Weighted clusters for the spin-1/2 XY model on the doubly decorated triangular lattice, J = (1, 1), Δ = 0

Spins 1/2 sit on the infinite triangular lattice with two extra sites in a row on every bond. Its 2D cell has seven sites (A, B1 to B6), and B2(−1,0) is B2 shifted by (−1,0) cells. Each cell's nine bonds form two symmetry classes:
class 1, J₁ = 1: A–B1, A–B2, A–B3, A–B4, A–B5, A–B6 (making six-arm stars)
class 2, J₂ = 1: B1–B2(−1,0), B3–B5(0,1), B4–B6(−1,1) (making dimers)
H = Σ J (SˣᵢSˣⱼ + SʸᵢSʸⱼ + Δ SᶻᵢSᶻⱼ) counts each bond once, with Δ = 0 and ħ = 1. Bound the ground-state energy per site, e.

Bounds are rounded outwards (lower ones down, upper ones up). Unless stated otherwise, gaps and percentages come from the printed numbers.

Let t₁, t₂ be the means of ⟨SˣSˣ + SʸSʸ⟩ over each class and z₁, z₂ those of ⟨SᶻSᶻ⟩ over each class. Then e = (6/7)t₁ + (3/7)t₂. One bond splits by its total Sᶻ, with levels −0.5, 0.5, 0. Term by term, e ≥ −(9/7) × 0.5 > −0.6429.

Any state bounds e from above. These repeat a unit along the given cell vectors, perhaps with commuting or disjoint gates on top, so that interval arithmetic can evaluate them on the infinite lattice.
optimized unit | repeated by | e ≤
21 unentangled spins | (1,1) (1,−2) | −0.3020
21 spins with 27 commuting gates exp(−iθSᶻSᶻ), one a bond, in local axes | (1,1) (1,−2) | −0.3415
one 13-site and one 8-site cluster | (1,1) (1,−2) | −0.3345
one 13-site and one 8-site cluster joined by three 4-site and two 2-site gates | (1,1) (1,−2) | −0.3458

For Anderson's cluster bound, spread one cell's total couplings, 6 for t₁, 3 for t₂, 0 for z₁ and 0 for z₂, over the matching terms in a cluster, to make an operator W. Averaged over its symmetry copies, ⟨W⟩ = 7e in the ground state, so e ≥ λ/7 for its lowest eigenvalue λ. The weights can be tuned, and other terms added with weights that cancel over equivalent places, since neither changes that average. These are six of 45 clusters tried with tuned weights, each the best trade-off of bound and simplicity in its size range, except III, picked as a weaker contrast:
I, B1 with its two neighbours and two further sites: B1, A, B2(−1,0), B4, B5
II, B1 with its two neighbours and four further sites: B1, A, B2(−1,0), B2, A(−1,0), B4, B5
III, a class-1 bond with three of its six neighbours and two further sites: A, B1, B2(−1,0), B3, B6, B5(0,1), B4(1,−1)
IV, a 9-site ring: A, B1, B2(−1,0), A(−1,0), B6(−1,0), B4(0,−1), A(0,−1), B3(0,−1), B5
V, a 9-site ring with two of its twelve neighbours: A, B1, B2(−1,0), A(−1,0), B6(−1,0), B4(0,−1), A(0,−1), B3(0,−1), B5, B3(−1,0), B4
VI, a class-2 bond with its two neighbours and ten further sites: B1, B2(−1,0), A, A(−1,0), B4, B5, B3(−1,0), B6(−1,0), B3(0,−1), B4(0,−1), B5(−1,1), B6(−1,1), A(0,−1), A(−1,1)

The table has certified lower bounds on e, with the number of free weights in brackets. The gap is from a row's best bound to the best trial state's energy, relative to that energy's magnitude, 0.3458.
cluster | sites | bonds by class | equal weights | tuned weights | added pair terms | added four-site terms | gap | seconds
I | 5 | 3+1 | −0.4433 | −0.4259 (2) | none free | none free | 23% | 0.1
II | 7 | 5+1 | −0.4197 | −0.4049 (6) | −0.4049 (10) | −0.4049 (15) | 17% | 0.4
III | 7 | 3+3 | −0.4063 | none free | none free | none free | 17% | 0.1
IV | 9 | 6+3 | −0.3866 | none free | none free | none free | 12% | 0.1
V | 11 | 8+3 | −0.4000 | −0.3826 (8) | −0.3778 (34) | not run | 9.3% | 1
VI | 14 | 10+5 | −0.3859 | −0.3766 (6) | −0.3748 (24) | not run | 8.4% | 6
On VI, tuned weights close 23% of the gap from −0.3859 and added pair terms 4.5%.

Number the sites of VI from 1 to 14. Each row's terms share its weight evenly.
for | terms | equal weight | mean in a ground state of that W | tuned weight
t₁ | 1–3, 2–4 | 1.2 | −0.143 | 2
t₁ | 3–5, 3–6, 4–7, 4–8 | 2.4 | −0.310 | 2.4
t₁ | 9–13, 10–13, 11–14, 12–14 | 2.4 | −0.317 | 1.6
t₂ | 1–2 | 0.6 | −0.445 | 0.9
t₂ | 5–12, 6–9, 7–11, 8–10 | 2.4 | −0.315 | 2.1
z₁ | 1–3, 2–4 | 0 | −0.019 | 0
z₁ | 3–5, 3–6, 4–7, 4–8 | 0 | −0.100 | 0.4
z₁ | 9–13, 10–13, 11–14, 12–14 | 0 | −0.104 | −0.4
z₂ | 1–2 | 0 | −0.198 | 0
z₂ | 5–12, 6–9, 7–11, 8–10 | 0 | −0.103 | 0
Equal weights let t₁ be −0.317 on 9–13 but −0.143 on the equivalent 1–3. Tuning gives these two terms the weights 0.40 and 1.0, and both means become −0.273 in a mixture of the tuned W's lowest states. For total Sᶻ = 0, 1, 2, 3, 4, W's lowest levels are −2.6365, −2.6112, −2.4609, −2.2119, −1.9232, and no other sector goes below the least of them. With these rounded weights, interval Cholesky factorization proves W ≥ −2.6365, so e ≥ −0.3767. The table's −0.3766 comes from a separate certificate, with the weights tuned to seven decimals.

That optimum still tells apart operators that the lattice makes equivalent. Added terms equalize the sets (a), (b) and (c) in turn, each the best of up to four tried, using six of the 18 further free weights.
set | added terms | mean just before its turn | weight
(a) | SˣSˣ + SʸSʸ on 1–7, 1–8, 2–5, 2–6 | −0.114 | −0.5
(a) | SˣSˣ + SʸSʸ on 1–9, 1–12, 2–10, 2–11 | −0.096 | 0.2
(a) | SˣSˣ + SʸSʸ on 5–11, 6–10, 7–12, 8–9 | −0.071 | 0.3
(b) | Sᶻ₂Sᶻ₃, Sᶻ₁Sᶻ₄ | −0.005 | −0.4
(b) | Sᶻ₃Sᶻ₉, Sᶻ₃Sᶻ₁₂, Sᶻ₄Sᶻ₁₀, Sᶻ₄Sᶻ₁₁ | 0.004 | 0.6
(b) | Sᶻ₆Sᶻ₁₃, Sᶻ₈Sᶻ₁₃, Sᶻ₅Sᶻ₁₄, Sᶻ₇Sᶻ₁₄ | −0.001 | −0.2
(c) | Sᶻ₁Sᶻ₁₃, Sᶻ₂Sᶻ₁₃, Sᶻ₁Sᶻ₁₄, Sᶻ₂Sᶻ₁₄ | −0.007 | −0.4
(c) | Sᶻ₃Sᶻ₇, Sᶻ₃Sᶻ₈, Sᶻ₄Sᶻ₅, Sᶻ₄Sᶻ₆ | 0.0004 | 0.2
(c) | Sᶻ₃Sᶻ₁₀, Sᶻ₃Sᶻ₁₁, Sᶻ₄Sᶻ₉, Sᶻ₄Sᶻ₁₂ | −0.001 | 0.2
The ten earlier weights are now 2.4, 2.6, 1, 1.7, 1.3, −0.2, 0.5, −0.3, −0.7, 0.7. With this rounding, W ≥ −2.6249, so e ≥ −0.3750, a gain of 0.0017. With unrounded weights, the three steps bring 71%, 17% and 12% of the gain. The table's −0.3748 comes from a separate certificate, with all 24 free weights tuned to seven decimals.

The best lower bound is the table's entry for VI with added pair terms, whose certificate isn't printed. So −0.3748 ≤ e ≤ −0.3458, which is 0.0438 to 0.0728 below the unentangled state's −0.3020. Diagonalizing 14 sites with periods (1,0) (1,−2) gives an uncertified −0.3337, which the upper bound rules out for the infinite lattice.
uncertified mean | optimum of cluster VI | best trial state | difference × coefficient in e
t₁ | −0.2679 | −0.2264 | 0.0356
t₂ | −0.3387 | −0.3543 | −0.0067
z₁ | −0.0745 | −0.0374 | 0.0000
z₂ | −0.1211 | −0.1224 | 0.0000
The last column adds up to 0.0289, which differs from cluster VI's gap of 0.0290 owing to rounding.

Retuning cluster V, without added terms, at other values of Δ gives these bounds, beside its uncertified means:
Δ | e ≥ | t₁ | t₂ | z₁ | z₂
−0.6 | −0.3215 | −0.28 | −0.31 | −0.05 | −0.08
−0.4 | −0.3388 | −0.28 | −0.32 | −0.06 | −0.09
−0.2 | −0.3593 | −0.28 | −0.33 | −0.07 | −0.11
0.2 | −0.4085 | −0.28 | −0.34 | −0.09 | −0.13
0.4 | −0.4368 | −0.27 | −0.34 | −0.10 | −0.14
0.8 | −0.5002 | −0.26 | −0.33 | −0.12 | −0.16
Used as a trial state at another Δ, the original ground state has energy e + ((6/7)z₁ + (3/7)z₂)(Δ), which can't be below that row's bound. Since e ≤ −0.3458, Δ = 0.8 gives (6/7)z₁ + (3/7)z₂ ≥ (−0.5002 + 0.3458)/0.8 ≥ −0.193 and Δ = −0.6 gives (6/7)z₁ + (3/7)z₂ ≤ (−0.3215 + 0.3458)/(−0.6) ≤ −0.040.